Glauber dynamics of a lattice gas on the square lattice

Every site of the square lattice (each site has 4 neighbours) has a particle (●) or none (○). A configuration's weight has a factor 1/4 per bond with both ends occupied and 3/2 per particle. At rate 1 each site is redrawn given the rest. Bound the generator's least nonzero decay rate Δ, for all large periodic systems whose sides are multiples of 6 cells.

All bounds and ranges are rounded outwards (lower limits down, upper ones up). The percentage width comes from the printed bounds.

Dobrushin's bound. A one-site difference between two coupled copies heals at rate 1. It spreads to a neighbour no faster than its influence, the total variation by which it changes that neighbour's law. So Δ ≥ 1 − Σ influence. Throughout, outside neighbours are treated as independent, even if shared or adjacent, which only adds cases. A site's law, as one neighbour (the partner) changes, with one row for each value of its odds:
other neighbours | odds ●:○ without the partner | P(●) if the partner is ●, ○ | influence (decimals rounded up)
●●● | 3:128 | 3/515, 3/131 | 0.0171
●●○ | 3:32 | 3/131, 3/35 | 288/4585
●○○ | 3:8 | 3/35, 3/11 | 72/385
○○○ | 3:2 | 3/11, 3/5 | 18/55
Here 1 − (4·18/55) is −17/55, so it fails.

Pairs. Minus the generator is a sum H of projectors hₓ = 1 − (conditional average over site x), which commute unless adjacent, so H² ≥ H + Σ{h,h′} over bonds. Also {h,h′} ≥ −c(h + h′), with c the two sites' maximal correlation given the rest. The largest distinct values:
their odds without each other | joint weights | c²
3:2, 3:2 | [[9,24], [24,16]] | 432²/(33·40·33·40) = 324/3025
So the largest c equals the largest influence, and this gains nothing on Dobrushin.

The coefficient of h may depend on the other sites, which h leaves alone. An exact check shows {h,h′} + ah + a′h′ ≥ 0 with these a, listed by the site's odds without its partner, for partner ●, ○:
3:128 → 0.236, 0.016; 3:32 → 0.309, 0.057; 3:8 → 0.415, 0.161; 3:2 → 0.462, 0.236
Over its bonds, a site's a add up to 4·0.236 = 0.944 amid ●●●●; 0.016 + 3·0.309 = 0.943 amid ●●●○; 2·0.057 + 2·0.415 = 0.944 amid ●●○○; 3·0.161 + 0.462 = 0.945 amid ●○○○; 4·0.236 = 0.944 amid ○○○○. The largest possible sum is 0.945, so Δ ≥ 0.055.

Clusters. A semidefinite program shares the products in H² among the bonds and the connected sets of k sites, so that each set's Σb{h,h′} + Σah is ≥ 0 for every boundary. Then Δ ≥ 1 − Σa, summed over the sets that contain a site.
k | shapes | boundary cases | Δ ≥ (each a constant) | Δ ≥ (each a depends on the neighbours) | unknowns in the latter | seconds
2 | 1 | 10 | fails (≈ −0.31) | 0.0576 | 8 | 0.01
3 | 1 | 40 | fails (≈ −0.16) | 0.0885 | 27 | 0.06
4 | 3 | 149 | 0.00576 | 0.113 | 61 | 1
5 | 4 | 663 | 0.117 | 0.137 | 153 | 39
Without the positive products of non-neighbours, k = 5 gives 0.0881.

Upper bound. Δ ≤ ⟨H²⟩/⟨H⟩ for any test function. Take Σεₓuₓ, with u = 1, 0 on ●, ○ and ε alternating in sign. With dₓ = hₓuₓ, the ratio is 1 + 2Σ_bonds Re(ε*ε′)⟨dd′⟩/Σ_sites |ε|²⟨d²⟩. Each average lies between its extremes over all boundary conditions of a surrounding patch:
patch | ⟨d²⟩ | ⟨dd′⟩ | Δ ≤
8 sites (0.01 s) | 0.088 to 0.231 | 0.0174 to 0.0652 | 0.699
10 sites (0.02 s) | 0.09 to 0.221 | 0.0179 to 0.0599 | 0.677
14 sites (0.03 s) | 0.094 to 0.201 | 0.0187 to 0.0493 | 0.628
20 sites (0.4 s) | 0.118 to 0.198 | 0.0202 to 0.0389 | 0.592
Per cell, the last is 1 + (−4·0.0202)/(0.198). So 0.137 ≤ Δ ≤ 0.592, a width of 77% of the upper bound.